Raising a lower bound one operator at a time: 3 electrons in 4 orbitals of HOCH₂···H···BeH with H1 1.21 Å from C and 1.68 Å from Be

The reacting complex HOCH₂···H···BeH, with H1 1.21 Å from C and 1.68 Å from Be, in a straight line. We keep 3 electrons in 4 atom-centred combinations of ROHF/cc-pVDZ orbitals of the doublet, and freeze the other 20. They are 1 = s(H1), 2 = sp(C→H1), 3 = sp(Be), 4 = p(Be).

Let a_p and b_p remove an up and a down electron from orbital p, and E_pq = a_p†a_q + b_p†b_q. Then H = Σ h_pq E_pq + ½ Σ (pq|rs) (E_pq E_rs − δ_qr E_ps) is defined by these rounded integrals, with h_pq = h_qp and (pq|rs) = (qp|rs) = (rs|pq). Any others are set to zero. That can drop small repulsion integrals, apart from their mean field, which we add to h. With that and the rounding, this H is only a model of the active space. Energies are in millihartree.
h11 = −1232, h22 = −1133, h33 = −841, h44 = −657, h12 = −409, h13 = −234, h14 = 4, h23 = 20, h24 = −2, h34 = −1
(11|11) = 909, (11|22) = 492, (11|33) = 363, (11|44) = 265, (22|22) = 750, (22|33) = 234, (22|44) = 187, (33|33) = 416, (33|44) = 349, (44|44) = 366
(12|12) = 14, (13|13) = 9, (14|14) = 2, (34|34) = 54
(11|12) = 16, (11|13) = −9, (11|23) = 2, (22|12) = 3, (22|13) = −10, (22|23) = 12, (33|12) = 2, (33|13) = 9, (33|23) = 6, (44|12) = 2, (44|23) = 3
(12|13) = −2

E₀ is the lowest energy of this finite-basis H for 3 electrons with total spin 1/2. ⟨H⟩ is linear in the moments γ_pq = ⟨E_pq⟩ and Γ(pq|rs) = ⟨E_pq E_rs⟩ − δ_qr γ_ps, the spin-free one- and two-electron reduced density matrices (RDMs). As H is real, we can take the state to be real, with γ_pq = γ_qp and Γ(pq|rs) = Γ(rs|pq) = Γ(qp|sr). Minimizing ⟨H⟩ over all values of the moments that meet a chosen set of necessary conditions is a semidefinite program, and gives a lower bound (the variational 2-RDM method, or bootstrap).

Our operators are the excitations E_pq, the triplet excitations M_pq = √6 b_p†a_q, the singlet pairs S_pq = b_q a_p + b_p a_q, the triplet pairs T_pq = √6 a_q a_p, the hole pairs S† and T†, and c_p = √2 a_p and c†. The square roots only clear fractions. Averaging a state over all directions of its spin leaves γ and Γ unchanged, so we always do so, for trial states too. Then γ and Γ determine the averages of our operators' products. Normal ordering gives
⟨E_pq†E_rs⟩ = δ_pr γ_qs + Γ(qp|rs)
⟨M_pq†M_rs⟩ = 3δ_pr γ_qs − Γ(qp|rs) − 2Γ(qs|rp)
⟨S_pq†S_rs⟩ = Γ(pr|qs) + Γ(ps|qr)
⟨T_pq†T_rs⟩ = Γ(pr|qs) − Γ(ps|qr)
For holes, add 2δ_pq w_rs + 2δ_rs w_pq − δ_ps w_rq − δ_rq w_ps to each Γ(pq|rs), where w = δ − γ.

The N-representability conditions that we impose are:
- Sum rules, two for the number of electrons and one for the total spin: Σ γ_pp = 3, Σ_r Γ(pq|rr) = 2γ_pq and Σ Γ(pq|qp) = 0.
- Box bounds: 0 ≤ γ_pp ≤ 2, 0 ≤ Γ(pp|qq) ≤ 4, and any other γ is within ±1 and Γ within ±2.
- ⟨A†A⟩ ≥ 0 for each single operator A above.
- The square O†O has ⟨O†O⟩ ≥ 0 for every real combination O of the operators in a chosen basis, so that their moment matrix ⟨A†B⟩ is positive semidefinite. It has a block for each type of operator, and the constant 1 counts as type E. Complete blocks give the P (S, T), Q (S†, T†) and G (E, M) conditions.

This H is small enough to diagonalize, so we do that first. To make a trial state, we take the main kets of the exact lowest state, and optimize and round their amplitudes. This trial state, which we don't normalize, gives an upper bound. In its kets, pq creates the singlet pair a_p†b_q† + a_q†b_p†, pp creates a_p†b_p†, and a lone p creates a_p†.
ψ = 100|22 3⟩ + 95|12 3⟩ + 80|11 3⟩ − 51|11 2⟩ − 51|33 2⟩ + 44|22 1⟩ − 35|33 1⟩ − 32|13 2⟩ + 3|44 1⟩ + 3|44 2⟩
Its energy is U ≈ −2867.381, and its correlation energy, counted from the determinant of its most occupied natural orbitals, is 17.1. The orbitals hold 0.93, 1.08, 0.99 and 0.00 electrons. By the gap we mean U minus the lower bound, and by a gain or loss a rise or fall of the lower bound. We also solve with complete blocks beforehand, and use that bound and E₀ to judge our progress and decide when to stop.

We start with the operators that act only within orbitals {1, 2} or {3, 4}:
Complete blocks: c, c†
Block E: 1, E11, E12, E21, E22, E33, E34, E43, E44
Block M: M11, M12, M21, M22, M33, M34, M43, M44
Block S: all but S13, S14, S23 and S24
Block S†: all but S13†, S14†, S23† and S24†
Block T: T12, T34
Block T†: T12†, T34†
The bound is then −3141.1.

At each step we look for single operators or small groups that would rule out the current minimizer, and shortlist them, mainly by cheap estimates that use ψ. We try each candidate by solving again, and keep the one that raises the bound most per operator. Those that we show or work through are picked afterwards: the winner, and a sample that favours large gains and violations. Choices are made before rounding, and ties or very near ties are broken arbitrarily. Gains, losses and computed bounds follow from the rounded gaps, so a very small gain or loss shows as zero. Moments, matrix entries, weights and other diagnostics are each rounded from unrounded values, so they can disagree in the last digits, or show as zero when small. Numbers are computed in floating point unless they are called proved. Proved bounds are rounded outwards, and the windows between them come from the printed numbers, as do percentages. By the minimizer we mean the optimal moments, taken near their analytic centre if they aren't unique.

The dual solution is a certificate: it writes ⟨H⟩ as the bound plus nonnegative terms, such as weighted squares. A term's slack is its value in ψ, so the slacks add up to the gap and show where the bound, or ψ, falls short. In a tight certificate, an operator's square can therefore have a large weight only if the operator nearly annihilates ψ. A certificate's split into squares isn't unique, so squares that we quote in different places can come from different splits.

Step 1. The gap is 273.7. We try 29 candidates, and show 10.
Terms with most slack, taking at most one from each block: 18(2 + Γ(13|33)) has 40; 18(2 − Γ(11|13)) has 32.
(a) The minimizer has Γ(13|33) = −2 (0.21 in ψ; coefficient 18 in ⟨H⟩, counting every term with this moment), Γ(11|13) = 2 (0.21 in ψ; coefficient −18 in ⟨H⟩), γ11 = 0.95, γ13 = 0.62, γ33 = 1.00, Γ(11|11) = 0.14, Γ(11|33) = 0.95, Γ(13|31) = −0.65 and Γ(33|33) = 0. For O = E31 − 0.8 E11 + 0.7 E33,
⟨O†O⟩ = [γ11 + Γ(13|31)] + 0.64[γ11 + Γ(11|11)] + 0.49[γ33 + Γ(33|33)] − 1.6Γ(11|13) + 1.4[γ13 + Γ(13|33)] − 1.12Γ(11|33) = 0.30 + 0.70 + 0.49 − 3.20 − 1.93 − 1.06 = −4.70, against 1.8 in ψ.
Adding E31 would constrain Γ(13|33), Γ(11|13), Γ(13|22), Γ(12|13) and Γ(12|31), whose box-bound terms have slack 40 + 32 + 30 + 7 + 6 = 115. It gains 99.5.
(b) For O = E13 − 0.8 E11 + 0.7 E33,
⟨O†O⟩ = [γ33 + Γ(13|31)] + 0.64[γ11 + Γ(11|11)] + 0.49[γ33 + Γ(33|33)] − 1.6[γ13 + Γ(11|13)] + 1.4Γ(13|33) − 1.12Γ(11|33) = 0.35 + 0.70 + 0.49 − 4.19 − 2.80 − 1.06 = −6.51, against 0.51 in ψ.
Adding E13 would constrain Γ(13|33), Γ(11|13), Γ(13|22), Γ(12|13) and Γ(12|31), whose box-bound terms have slack 40 + 32 + 30 + 7 + 6 = 115. It gains 121.8.
(c) For O = M31 − 0.9 M33,
⟨O†O⟩ = [3γ11 − 2Γ(11|33) − Γ(13|31)] + 0.81[3γ33 − 3Γ(33|33)] − 1.8[3γ13 − 3Γ(13|33)] = 1.60 + 2.43 − 14.15 = −10.12, against 2.0 in ψ.
Adding M31 would constrain Γ(13|33), Γ(11|13), Γ(13|22), Γ(11|23) and 2 more, whose box-bound terms have slack 40 + 32 + 30 + 17 + 14 = 133. It gains 99.8.
Gains from other candidates: E23 → 44.3; M13 → 72.4; M42 → 0.0; S13 → 82.0; S24 → 0.0; S23† → 53.3; T24 → 0.0.
We keep E13, which moves an electron from sp(Be) to s(H1).

In tables, O combines the new operators, and perhaps some already in the basis, so that its square has a negative average at the minimizer.

Step 2. The gap is 151.9. We try 32 candidates, and show 6.
Terms with most slack: the square of E22 + 0.93 E11 − 0.78 E33 − 1.11 + … with weight 67 has 30; 12(2 + Γ(22|23)) has 25; 8.0(2 − Γ(11|23)) has 17.
The off-diagonal moments that lower the minimizer's energy most, relative to ψ, are γ13 = 0.62 (0.46 in ψ; coefficient −468 in ⟨H⟩), Γ(22|23) = −2 (0.05 in ψ; coefficient 24 in ⟨H⟩) and Γ(23|33) = −1.96 (0.14 in ψ; coefficient 12 in ⟨H⟩).
The minimizer has Γ(23|44) = 2 (0.00 in ψ; coefficient 6 in ⟨H⟩), γ22 = 1.06, γ44 = 0.00, Γ(23|32) = −0.50 and Γ(44|44) = 0. For O = E44 − 0.9 E32,
⟨O†O⟩ = [γ44 + Γ(44|44)] + 0.81[γ22 + Γ(23|32)] − 1.8Γ(23|44) = 0.00 + 0.45 − 3.60 = −3.15, against 0.33 in ψ.
Adding E32 gains 45.3.
Other candidates:
add | O | ⟨O†O⟩ | in ψ | gain
E31 | E31 − 0.8 E33 | −0.87 | 0.41 | 48.1
M32 | M32 − 0.9 M22 | −7.3 | 3.7 | 37.2
S13 | S13 − 0.8 S12 | −2.7 | 1.0 | 41.4
S24 | S24 − S34 | −4.0 | <0.01 | 0.0
S23† | S33† + 0.9 S23† | −6.7 | 1.0 | 51.7
We keep S23†, which puts a singlet pair into sp(C→H1) and sp(Be).

Step 3. The gap is 100.2. We try 30 candidates.
Slack in each block or other part of the certificate, leaving out any that rounds to zero: box bounds 4, single operators 1, E 24, M 11, S 25, S† 10, T 1, c 14, c† 10.
Off the diagonal, the energy is lowered most by γ13 = 0.61 (0.46 in ψ; coefficient −468 in ⟨H⟩) and Γ(23|44) = −1.96 (0.00 in ψ; coefficient 6 in ⟨H⟩).
As a check, we then solve for each operator not yet in block E, with these gains: E14 → 0.0; E23 → 7.0; E24 → 0.0; E31 → 51.1; E32 → 3.9; E41 → 0.0; E42 → 0.0.
And for each not yet in block M: M13 → 10.9; M14 → 0.0; M23 → 6.3; M24 → 1.9; M31 → 6.7; M32 → 20.7; M41 → 0.0; M42 → 0.0.
And for each not yet in block S: S13 → 29.6; S14 → 0.0; S23 → 0.6; S24 → 0.0.
And for each not yet in block S†: S13† → 9.9; S14† → 0.0; S24† → 0.0.
And for each not yet in block T: T13 → 2.3; T14 → 0.0; T23 → 0.1; T24 → 0.0.
And for each not yet in block T†: T13† → 2.0; T14† → 0.0; T23† → 4.7; T24† → 0.0.
The best of these is also the best of our candidates. We keep E31, which moves an electron from s(H1) to sp(Be). The new certificate has E31 in the square of E11 + E22 + 0.51 E31 − 0.22 E33 − 2.09 + …, with weight 129, and its cross terms with E31 supply −303 of the coefficient −468 of γ13 in ⟨H⟩.

If a square averages to −v at the minimizer, forcing it up to zero should raise the bound by about kv²/2, where k is its stiffness. A new operator often gains more than that, since it allows other squares too. One extra solve gives the stiffness of every square: 1/k = gᵀ(∇²Φ)⁻¹g, where g is the gradient of that average with respect to the independent moments, and Φ = −μ Σ log det is the interior-point solver's barrier, summed over the blocks and scalar inequalities, at the central path's point with μ = gap/200. These estimates can be a poor guide, so we leave them out at steps where box bounds account for much of the gap.

Step 4. The gap is 49.1. We try 29 candidates, and show 8.
Terms with most slack: the square of S11 + 0.64 S33 + 0.42 S44 − 0.39 S12 + … with weight 13 has 8; the square of E13 − 0.87 E22 + 0.63 E21 − 0.58 + … with weight 21 has 7; the square of c1 − 0.77 c2 − 0.52 c3 + … with weight 166 has 6.
Off the diagonal, the energy is lowered most by γ13 = 0.53 (0.46 in ψ; coefficient −468 in ⟨H⟩), Γ(23|44) = −2 (0.00 in ψ; coefficient 6 in ⟨H⟩) and Γ(23|33) = −0.03 (0.14 in ψ; coefficient 12 in ⟨H⟩).
The minimizer has Γ(11|23) = 1.96 (−0.17 in ψ; coefficient 4 in ⟨H⟩). For A = T12†, B = T13† and C = T23†,
⟨A†A⟩ = 6 − 3γ11 − 3γ22 + Γ(11|22) − Γ(12|21) = 0.18
⟨A†B⟩ = −3γ23 + Γ(11|23) − Γ(12|31) = 1.39, ⟨B†B⟩ = 6 − 3γ11 − 3γ33 + Γ(11|33) − Γ(13|31) = 1.22
⟨A†C⟩ = 3γ13 + Γ(12|23) − Γ(13|22) = 0.69, ⟨B†C⟩ = −3γ12 + Γ(12|33) − Γ(13|32) = −1.20, ⟨C†C⟩ = 6 − 3γ22 − 3γ33 + Γ(22|33) − Γ(23|32) = 1.68
So O = A − 0.8B − 0.6C has ⟨O†O⟩ = −2.6, against 0.49 in ψ.
Adding T13† and T23† would give the enlarged matrix the lowest eigenvalue −1.3, whose eigenvector's square has stiffness 11, which suggests a gain of 9.3. They gain 4.7, and separately they gain 1.8 and 1.2.
Other candidates:
add | lowest eigenvector of the enlarged matrix | eigenvalue −v | eigenvector's square in ψ | k | kv²/2 | gain
E32 | 0.7 E32 + 0.5 E44 − 0.4 E11 + 0.2 E12 + … | −2.6 | 0.25 | 4.9 | 17 | 5.7
M13 | 0.7 M12 + 0.7 M13 − 0.2 M11 + 0.1 M21 + … | −3.6 | 0.52 | 2.6 | 17 | 8.3
M24 | 0.7 M24 − 0.7 M34 + … | −3.9 | <0.01 | 0.12 | 0.9 | 1.9
M31 | 0.7 M21 + 0.7 M31 + 0.2 M11 + 0.1 M12 + … | −3.8 | 0.45 | 2.5 | 18 | 6.2
M32 | 0.6 M32 + 0.5 M11 − 0.5 M44 + 0.3 M22 + … | −2.4 | 0.42 | 0.076 | 0.2 | 17.6
T13 | 0.8 T12 − 0.6 T13 + … | −1.0 | 1.1 | 9.3 | 4.7 | 2.3
T23† | 0.9 T12† − 0.4 T23† + … | −0.091 | 0.010 | 110 | 0.5 | 1.2
We keep M32, which moves an electron from sp(C→H1) to sp(Be) and flips its spin.

Step 5. The gap is 31.5. We try 28 candidates, and show 9.
Slack by part: E 7.9, M 3.7, S 8.6, S† 2.8, c 8.5.
Terms with most slack: the square of S11 + 0.8 S33 + 0.39 S44 − 0.35 S12 + … with weight 12 has 9; the square of c1 − 0.78 c2 − 0.52 c3 + … with weight 221 has 8.
(a) The minimizer has Γ(13|32) = −0.26 (−0.41 in ψ; coefficient 0 in ⟨H⟩) and Γ(12|23) = −0.39 (−0.25 in ψ; coefficient 0 in ⟨H⟩). For A = M21, B = M22, C = M13 and D = M33,
⟨A†A⟩ = 3γ11 − 2Γ(11|22) − Γ(12|21) = 0.82
⟨A†B⟩ = 3γ12 − 3Γ(12|22) = 1.10, ⟨B†B⟩ = 3γ22 − 3Γ(22|22) = 2.13
⟨A†C⟩ = −3Γ(12|13) = −0.61, ⟨B†C⟩ = −2Γ(12|23) − Γ(13|22) = 0.25, ⟨C†C⟩ = 3γ33 − 2Γ(11|33) − Γ(13|31) = 1.52
⟨A†D⟩ = −Γ(12|33) − 2Γ(13|32) = −0.37, ⟨B†D⟩ = −Γ(22|33) − 2Γ(23|32) = 0.51, ⟨C†D⟩ = −3Γ(13|33) = −0.66, ⟨D†D⟩ = 3γ33 − 3Γ(33|33) = 2.52
So O = A − 0.6B + 0.5C + 0.4D has ⟨O†O⟩ = −0.51, against 0.10 in ψ.
Adding M13 would give eigenvalue −0.46 and stiffness 2.7, so we expect 0.3. It gains 3.9.
(b) The minimizer has Γ(13|13) = −0.11 (0.10 in ψ; coefficient 9 in ⟨H⟩), Γ(11|11) = 0.28, Γ(11|13) = 0.24, Γ(11|33) = 0.82, Γ(13|31) = −0.10, Γ(13|33) = 0.22 and Γ(33|33) = 0.18. For O = S33 − 0.9 S13 + 0.8 S11,
⟨O†O⟩ = 2Γ(33|33) + 0.81[Γ(11|33) + Γ(13|31)] + 1.28Γ(11|11) − 3.6Γ(13|33) + 3.2Γ(13|13) − 2.88Γ(11|13) = 0.36 + 0.58 + 0.36 − 0.79 − 0.35 − 0.69 = −0.53, against 0.22 in ψ.
Adding S13 would give eigenvalue −0.32 and stiffness 24, so we expect 1.2. It gains 10.6.
Gains from other candidates: E32 → 4.7; M23 → 5.3; M42 → 0.0; S23 → 3.0; S13† → 8.8; S14† and S24† → 0.0; S24† → 0.0.
We keep S13, which takes a singlet pair from s(H1) and sp(Be). The new certificate has S13 in the square of S11 − 0.62 S13 − 0.42 S22 + 0.36 S33 + …, with weight 37.

Step 6. The gap is 20.86. We try 29 candidates, and show 10.
Terms with most slack: the square of c1 − 0.79 c2 − 0.52 c3 + … with weight 175 has 7; the square of E11 + 0.99 E33 + 0.62 E21 − 1.85 + … with weight 46 has 4.1.
Off the diagonal, the energy is lowered most by γ13 = 0.492 (0.460 in ψ; coefficient −468 in ⟨H⟩), Γ(23|33) = −0.02 (0.14 in ψ; coefficient 12 in ⟨H⟩) and Γ(11|12) = 0.35 (0.39 in ψ; coefficient 32 in ⟨H⟩).
add | eigenvector | −v | in ψ | k | kv²/2 | gain
E23 | 0.6 E23 − 0.5 E44 + 0.4 E13 + 0.2 E33 + … | −0.23 | 0.037 | 15 | 0.40 | 4.46
M14 | 0.7 M14 + 0.5 M12 + 0.2 M22 + 0.2 M34 + … | −0.55 | 0.049 | 0.012 | <0.01 | 0.00
M23 | 0.5 M21 − 0.5 M44 − 0.4 M23 − 0.4 M22 + … | −0.41 | 0.11 | 2.3 | 0.19 | 2.15
M24 | 0.7 M24 + 0.4 M34 + 0.4 M22 + 0.3 M11 + … | −0.60 | 0.041 | 0.016 | <0.01 | 0.24
M41 | 0.9 M44 − 0.2 M21 + 0.2 M32 + 0.2 M41 + … | −0.057 | 0.15 | 0.10 | <0.01 | 0.00
S13† | 0.6 S13† + 0.6 S33† + 0.4 S11† − 0.3 S22† + … | −0.30 | 0.014 | 160 | 7.2 | 12.05
S24† | 0.8 S22† + 0.5 S12† − 0.4 S24† + 0.1 S34† + … | −0.18 | 0.20 | 0.041 | <0.01 | 0.00
T13 | 0.6 T12 − 0.6 T34 + 0.5 T13 | −0.29 | 0.032 | 14 | 0.59 | 1.12
T14 | 0.8 T34 − 0.6 T14 + … | −0.088 | 0.0002 | 0.058 | <0.01 | 0.00
T23 | 0.7 T34 − 0.6 T12 − 0.5 T23 | −0.46 | 0.072 | 0.37 | 0.04 | 1.21
We keep S13†, which puts a singlet pair into s(H1) and sp(Be). The new certificate has S13† in the square of S11† + 0.89 S13† − 0.82 S22† + 0.41 S33† + …, with weight 42, and its cross terms with S13† supply −213 of the coefficient −468 of γ13 in ⟨H⟩.

Step 7. The gap is 8.81. We try 27 candidates, and show 9.
Terms with most slack: the square of c1 − 0.8 c2 − 0.51 c3 + 0.03 c4 with weight 99 has 3.7; the square of M12 − M21 − 0.93 M11 + 0.63 M22 + … with weight 56 has 3.1.
Off the diagonal, the energy is lowered most by Γ(22|23) = −0.05 (0.05 in ψ; coefficient 24 in ⟨H⟩), γ23 = −0.05 (0.01 in ψ; coefficient 40 in ⟨H⟩), γ13 = 0.464 (0.460 in ψ; coefficient −468 in ⟨H⟩) and Γ(23|33) = 0.08 (0.14 in ψ; coefficient 12 in ⟨H⟩).
add | eigenvector | −v | in ψ | k | kv²/2 | gain
E23 | 0.7 E23 + 0.5 E34 − 0.3 E21 + 0.3 E22 + … | −0.25 | 0.024 | 1.4 | 0.04 | 1.13
M13 | 0.7 M12 − 0.4 M11 + 0.4 M13 + 0.4 M34 + … | −0.17 | 0.043 | 0.21 | <0.01 | 5.60
M23 | 0.7 M34 − 0.5 M23 + 0.3 M44 − 0.2 M11 + … | −0.43 | 0.11 | 0.24 | 0.02 | 0.30
M24 | 0.7 M24 + 0.4 M22 + 0.3 M12 + 0.3 M21 + … | −0.25 | 0.026 | 0.0038 | <0.01 | 0.00
M41 | M44 + 0.1 M21 + 0.1 M41 + 0.1 M12 + … | −0.031 | 0.064 | 0.050 | <0.01 | 0.00
S23 | 0.6 S23 + 0.5 S22 − 0.4 S12 + 0.4 S34 + … | −0.22 | 0.013 | 15 | 0.36 | 2.69
S24 | 0.7 S24 + 0.6 S33 − 0.2 S13 + 0.1 S34 + … | −0.47 | 0.018 | 0.13 | 0.01 | 0.06
S24† | 0.7 S33† + 0.4 S24† + 0.4 S13† − 0.4 S22† + … | −0.19 | 0.18 | 0.058 | <0.01 | 0.00
T24 | 0.7 T34 − 0.7 T24 + … | −0.18 | <0.001 | 10 | 0.16 | 0.21
We keep M13, which moves an electron from sp(Be) to s(H1) and flips its spin. The new certificate has M13 in the square of M11 − 0.89 M12 − 0.56 M13 + 0.14 M22 + …, with weight 47, and its cross terms with M13 supply −159 of the coefficient −468 of γ13 in ⟨H⟩.

Step 8. The gap is 3.21. We try 26 candidates, and show 12.
Slack by part: single operators 0.03, E 0.52, M 2.08, S 0.32, S† 0.18, c 0.08.
(a) The minimizer has Γ(14|43) = −0.05 (0.00 in ψ; coefficient 0 in ⟨H⟩) and Γ(24|43) = −0.030 (0.000 in ψ; coefficient 0 in ⟨H⟩). For A = M44, B = M13, C = M23 and D = M33,
⟨A†A⟩ = 3γ44 − 3Γ(44|44) = 0.03
⟨A†B⟩ = −Γ(13|44) − 2Γ(14|43) = 0.088, ⟨B†B⟩ = 3γ33 − 2Γ(11|33) − Γ(13|31) = 1.45
⟨A†C⟩ = −Γ(23|44) − 2Γ(24|43) = 0.060, ⟨B†C⟩ = −2Γ(12|33) − Γ(13|32) = −1.27, ⟨C†C⟩ = 3γ33 − 2Γ(22|33) − Γ(23|32) = 1.62
⟨A†D⟩ = −Γ(33|44) − 2Γ(34|43) = 0.00, ⟨B†D⟩ = −3Γ(13|33) = −0.65, ⟨C†D⟩ = −3Γ(23|33) = −0.42, ⟨D†D⟩ = 3γ33 − 3Γ(33|33) = 2.48
So O = A − 0.7B − 0.7C − 0.3D has ⟨O†O⟩ = −0.14, against 0.031 in ψ.
Adding M23 would give eigenvalue −0.10 and stiffness 1.9, so we expect 0.01. It gains 0.20.
(b) The minimizer has Γ(24|43) = −0.030 (0.000 in ψ; coefficient 0 in ⟨H⟩), Γ(22|44) = 0.010, Γ(23|44) = 0.000, Γ(24|42) = −0.010, Γ(33|44) = 0.000 and Γ(34|43) = 0.000. For O = T34 − 0.7 T24,
⟨O†O⟩ = [Γ(33|44) − Γ(34|43)] + 0.49[Γ(22|44) − Γ(24|42)] − 1.4[Γ(23|44) − Γ(24|43)] = 0.000 + 0.010 − 0.042 = −0.032, against 0.0003 in ψ.
Adding T24 would give eigenvalue −0.022 and stiffness 1.9, so we expect less than 0.01. It gains 0.02.
Gains from other candidates: E42 → 0.00; M14 → 0.00; M24 → 0.00; M31 → 0.09; S23 → 0.08; S24 → 0.03; S14† and S24† → 0.00; T14 → 0.08; T23† → 0.00; T23† and T24† → 0.00.
We keep M23, which moves an electron from sp(Be) to sp(C→H1) and flips its spin.

Step 9. The gap is 3.01. We try 25 candidates, and show 13.
Terms with most slack: the square of M11 − 0.96 M12 − 0.39 M13 + 0.28 M21 + … with weight 82 has 1.5; the square of E22 + 0.56 E11 − 0.34 E13 − 1.3 + … with weight 246 has 0.6.
(a) The minimizer has Γ(23|34) = −0.08 (0.00 in ψ; coefficient 0 in ⟨H⟩) and γ24 = −0.08 (0.00 in ψ; coefficient −4 in ⟨H⟩). For A = E34, B = E32 and C = E31,
⟨A†A⟩ = γ44 + Γ(34|43) = 0.02
⟨A†B⟩ = γ24 + Γ(23|34) = −0.16, ⟨B†B⟩ = γ22 + Γ(23|32) = 0.39
⟨A†C⟩ = γ14 + Γ(13|34) = −0.01, ⟨B†C⟩ = γ12 + Γ(13|32) = 0.45, ⟨C†C⟩ = γ11 + Γ(13|31) = 0.80
So O = A + 0.6B − 0.3C has ⟨O†O⟩ = −0.12, against 0.050 in ψ.
Adding E32 would give eigenvalue −0.13 and stiffness 2.2, so we expect 0.02. It gains 0.11.
(b) The minimizer has Γ(24|34) = −0.065 (−0.01 in ψ; coefficient 0 in ⟨H⟩), Γ(11|33) = 0.80, Γ(12|33) = 0.84, Γ(13|31) = −0.13, Γ(13|32) = −0.40, Γ(14|34) = −0.032, Γ(22|33) = 1.00, Γ(23|32) = −0.69 and Γ(44|44) = 0.003. For O = S44 + 0.8 S23 − 0.4 S13,
⟨O†O⟩ = 2Γ(44|44) + 0.64[Γ(22|33) + Γ(23|32)] + 0.16[Γ(11|33) + Γ(13|31)] + 3.2Γ(24|34) − 1.6Γ(14|34) − 0.64[Γ(12|33) + Γ(13|32)] = 0.006 + 0.198 + 0.107 − 0.208 + 0.051 − 0.282 = −0.128, against 0.019 in ψ.
Adding S23 would give eigenvalue −0.093 and stiffness 10, so we expect 0.04. It gains 0.42.
(c) The minimizer has Γ(24|44) = −0.066 (0.00 in ψ; coefficient 0 in ⟨H⟩), γ44 = 0.016, Γ(22|44) = 0.01 and Γ(24|42) = −0.01. For O = M24 − M44,
⟨O†O⟩ = [3γ44 − 2Γ(22|44) − Γ(24|42)] + [3γ44 − 3Γ(44|44)] + 6Γ(24|44) = 0.04 + 0.04 − 0.40 = −0.32, against 0.002 in ψ.
Adding M24 would give eigenvalue −0.24 and stiffness 0.0018, so we expect less than 0.01. It gains 0.01. The new minimizer satisfies this square mainly by moving Γ(24|44) from −0.066 to −0.008.
Gains from other candidates: E14 → 0.18; E24 → 0.05; E42 → 0.00; M14 → 0.00; M31 → 0.11; S24 → 0.02; S14† → 0.00; T13 → 0.09; T13 and T23 → 0.19; T14† and T23† → 0.00.
We keep S23, which takes a singlet pair from sp(C→H1) and sp(Be).

Step 10. The gap is 2.585. We try 24 candidates, and show 10.
add | eigenvector | −v | in ψ | k | kv²/2 | gain
E23 | 0.7 E34 − 0.6 E23 + 0.3 E12 − 0.2 E11 + … | −0.012 | 0.014 | 75 | 0.005 | 0.035
E32 | 0.6 E34 − 0.6 E32 + 0.4 E31 − 0.2 E22 + … | −0.031 | 0.0053 | 6.6 | 0.003 | 0.445
E41 | 0.7 E44 − 0.4 E11 + 0.4 E33 + 0.1 E41 + … | −0.011 | 0.017 | 0.12 | <0.001 | 0.000
M14 | 0.7 M14 − 0.4 M44 + 0.3 M12 + 0.3 M22 + … | −0.14 | 0.010 | 0.0011 | <0.001 | 0.000
M24 | 0.7 M24 + 0.4 M21 + 0.3 M11 + 0.3 M12 + … | −0.14 | 0.011 | 0.0013 | <0.001 | 0.000
M31 | 0.6 M31 + 0.5 M34 − 0.4 M32 − 0.3 M44 + … | −0.062 | 0.024 | 13 | 0.025 | 0.523
M42 | 0.5 M22 + 0.4 M23 + 0.4 M12 − 0.03 M42 + … | −0.0030 | 0.017 | 0.34 | <0.001 | 0.000
S14† | 0.8 S11† + 0.6 S12† + 0.2 S13† − 0.1 S14† + … | −0.0081 | 0.011 | 0.067 | <0.001 | 0.000
T13 | 0.7 T34 − 0.6 T12 − 0.4 T13 | −0.053 | 0.010 | 20 | 0.028 | 0.066
T13†, T23† | 0.7 T12† + 0.6 T13† + 0.2 T23† + 0.03 T34† | −0.0036 | 0.022 | 1800 | 0.012 | 0.017
We keep M31, which moves an electron from s(H1) to sp(Be) and flips its spin. The new certificate has M31 in the square of M11 − 0.88 M12 + 0.84 M21 + 0.33 M31 + …, with weight 45.

Step 11. The gap is 2.062. We try 22 candidates, and show 12.
Terms with most slack: the square of E22 + 0.49 E11 − 0.33 E13 − 1.27 + … with weight 296 has 0.7; the square of M22 + 0.62 M12 − 0.54 M21 − 0.3 M44 + … with weight 38 has 0.45.
(a) The minimizer has Γ(14|44) = −0.016 (0.000 in ψ; coefficient 0 in ⟨H⟩), γ44 = 0.010, Γ(11|44) = 0.011, Γ(14|41) = −0.010 and Γ(44|44) = 0.002. For O = M14 − 0.9 M44,
⟨O†O⟩ = [3γ44 − 2Γ(11|44) − Γ(14|41)] + 0.81[3γ44 − 3Γ(44|44)] + 5.4Γ(14|44) = 0.018 + 0.019 − 0.086 = −0.049, against 0.0016 in ψ.
Adding M14 would give eigenvalue −0.13 and stiffness 0.00082, so we expect less than 0.001. It gains 0.001. The new minimizer satisfies this square mainly by moving Γ(14|44) from −0.016 to −0.004.
(b) The minimizer has γ24 = −0.07 (0.00 in ψ; coefficient −4 in ⟨H⟩) and Γ(13|34) = 0.08 (0.00 in ψ; coefficient 0 in ⟨H⟩). For A = E34, B = E32, C = E31 and D = E12,
⟨A†A⟩ = γ44 + Γ(34|43) = 0.010
⟨A†B⟩ = γ24 + Γ(23|34) = −0.057, ⟨B†B⟩ = γ22 + Γ(23|32) = 0.39
⟨A†C⟩ = γ14 + Γ(13|34) = 0.013, ⟨B†C⟩ = γ12 + Γ(13|32) = 0.448, ⟨C†C⟩ = γ11 + Γ(13|31) = 0.79
⟨A†D⟩ = Γ(12|43) = −0.03, ⟨B†D⟩ = Γ(12|23) = −0.25, ⟨C†D⟩ = Γ(12|13) = 0.18, ⟨D†D⟩ = γ22 + Γ(12|21) = 1.45
So O = A + 0.7B − 0.4C + 0.2D has ⟨O†O⟩ = −0.066, against 0.025 in ψ.
Adding E32 would give eigenvalue −0.054 and stiffness 20, so we expect 0.029. It gains 0.484.
Gains from other candidates: E14 → 0.145; E23 → 0.247; E42 → 0.000; M24 → 0.008; M41 → 0.000; S24 → 0.139; S14† → 0.000; T13 → 0.180; T23 → 0.086; T24 → 0.106.
We keep E32, which moves an electron from sp(C→H1) to sp(Be).

Step 12. The gap is 1.578. We try 22 candidates, and show 8.
Slack by part: E 0.56, M 0.65, S 0.21, S† 0.10, c 0.06.
add | eigenvector | −v | in ψ | k | kv²/2 | gain
E23 | 0.5 E23 − 0.5 E44 − 0.4 E33 + 0.3 E32 + … | −0.0035 | 0.0021 | 12000 | 0.074 | 0.156
M14 | 0.7 M14 + 0.4 M11 + 0.4 M22 + 0.3 M12 + … | −0.13 | 0.013 | 0.00068 | <0.001 | 0.013
M24 | 0.7 M24 + 0.5 M21 − 0.3 M44 + 0.3 M12 + … | −0.13 | 0.007 | 0.00069 | <0.001 | 0.000
M41 | 0.5 M44 − 0.5 M11 − 0.4 M31 + 0.06 M41 + … | −0.0078 | 0.013 | 0.047 | <0.001 | 0.003
S14† | 0.8 S11† + 0.5 S12† + 0.3 S13† − 0.08 S14† + … | −0.0051 | 0.0068 | 0.072 | <0.001 | 0.000
T13 | 0.7 T34 − 0.6 T12 − 0.4 T13 | −0.062 | 0.011 | 33 | 0.063 | 0.083
T23 | 0.7 T34 − 0.6 T12 − 0.3 T23 | −0.039 | 0.0049 | 27 | 0.021 | 0.033
T24 | T34 − 0.3 T24 + … | −0.0015 | 0.00014 | 24 | <0.001 | 0.032
We keep E23, which moves an electron from sp(Be) to sp(C→H1). The new certificate has E23 in the square of E22 + 0.63 E11 + 0.22 E23 − 1.51 + …, with weight 122.

With 12 operators added, the bound is −2868.803 and the gap is 1.422. We stop here, because little is left to gain in this way.

To judge what completing one block would gain, we can add up kv²/2 over the negative eigenvectors that it would have at the last minimizer:
block | lowest eigenvalue | Σ kv²/2 | gain
E | −0.053 | <0.001 | 0.177
M | −0.17 | <0.001 | 0.180
S | −0.046 | <0.001 | 0.134
S† | −0.077 | <0.001 | 0.000
T | −0.071 | <0.001 | 0.156
T† | −0.0024 | <0.001 | 0.000
Completing every block, which gives all of P, Q and G, would leave a gap of 1.071. Adding the T1 and T2 conditions as well, ⟨O†O + OO†⟩ ≥ 0 for every cubic O, would leave 0.027.

To see which of the first 11 choices still matter, we take each out of the final basis in turn:
operators | gain when added | loss if removed now
E13 | 121.8 | 1.199
S23† | 51.7 | 0.063
E31 | 51.1 | 0.547
M32 | 17.6 | 0.891
S13 | 10.6 | 0.223
S13† | 12.05 | 0.270
M13 | 5.60 | 0.837
M23 | 0.20 | 1.088
S23 | 0.42 | 0.895
M31 | 0.523 | 0.595
E32 | 0.484 | 0.393

The sum-of-squares certificate for the conditions that we chose, rounded to rational numbers and verified in exact arithmetic, proves E₀ ≥ −2868.804. These are some of its main squares:
weight | operator | slack
259 | E22 + 0.58 E11 − 0.28 E13 − 1.36 + … | 0.26
92 | S11 − 0.73 S22 − 0.64 S23 − 0.21 S13 + … | 0.04
83 | M21 − 0.84 M22 − 0.81 M12 + 0.58 M11 + … | 0.33
41 | S11† − 0.54 S22† + 0.52 S13† − 0.38 S23† + … | 0.06
24 | S22† + 0.75 S12† + 0.3 S33† + 0.21 S23† + … | 0.03
11 | M11 + 0.74 M22 − 0.66 M44 − 0.31 M13 + … | 0.25
To see why S11 and S22 go together, note that S11|11 3⟩ = S22|22 3⟩. These kets have amplitudes 80 and 100 in ψ, so they cancel in S11 − 0.8 S22. Its square averages to 0.30 in ψ, against 0.71 for S11 alone.
The operator M21 + 0.9 M11 puts an electron into the bonding combination of sp(C→H1) and s(H1), φ2 + 0.9φ1 (where φ_p is orbital p), which already holds 1.87 electrons. So its square averages to only 0.32 in ψ, against 1.0 for M21 alone.
The operator S22† + 0.9 S12† puts an electron into the bonding combination of sp(C→H1) and s(H1), φ2 + 0.9φ1, which already holds 1.87 electrons. So its square averages to only 0.062 in ψ, against 0.60 for S22† alone.

With the trial state, we have proved −2868.804 ≤ E₀ ≤ −2867.381, a window of 1.423, or 8.3% of ψ's correlation energy. Our earlier diagonalization gave E₀ ≈ −2867.404, so the lower bound is off by 1.400 and the upper by 0.023.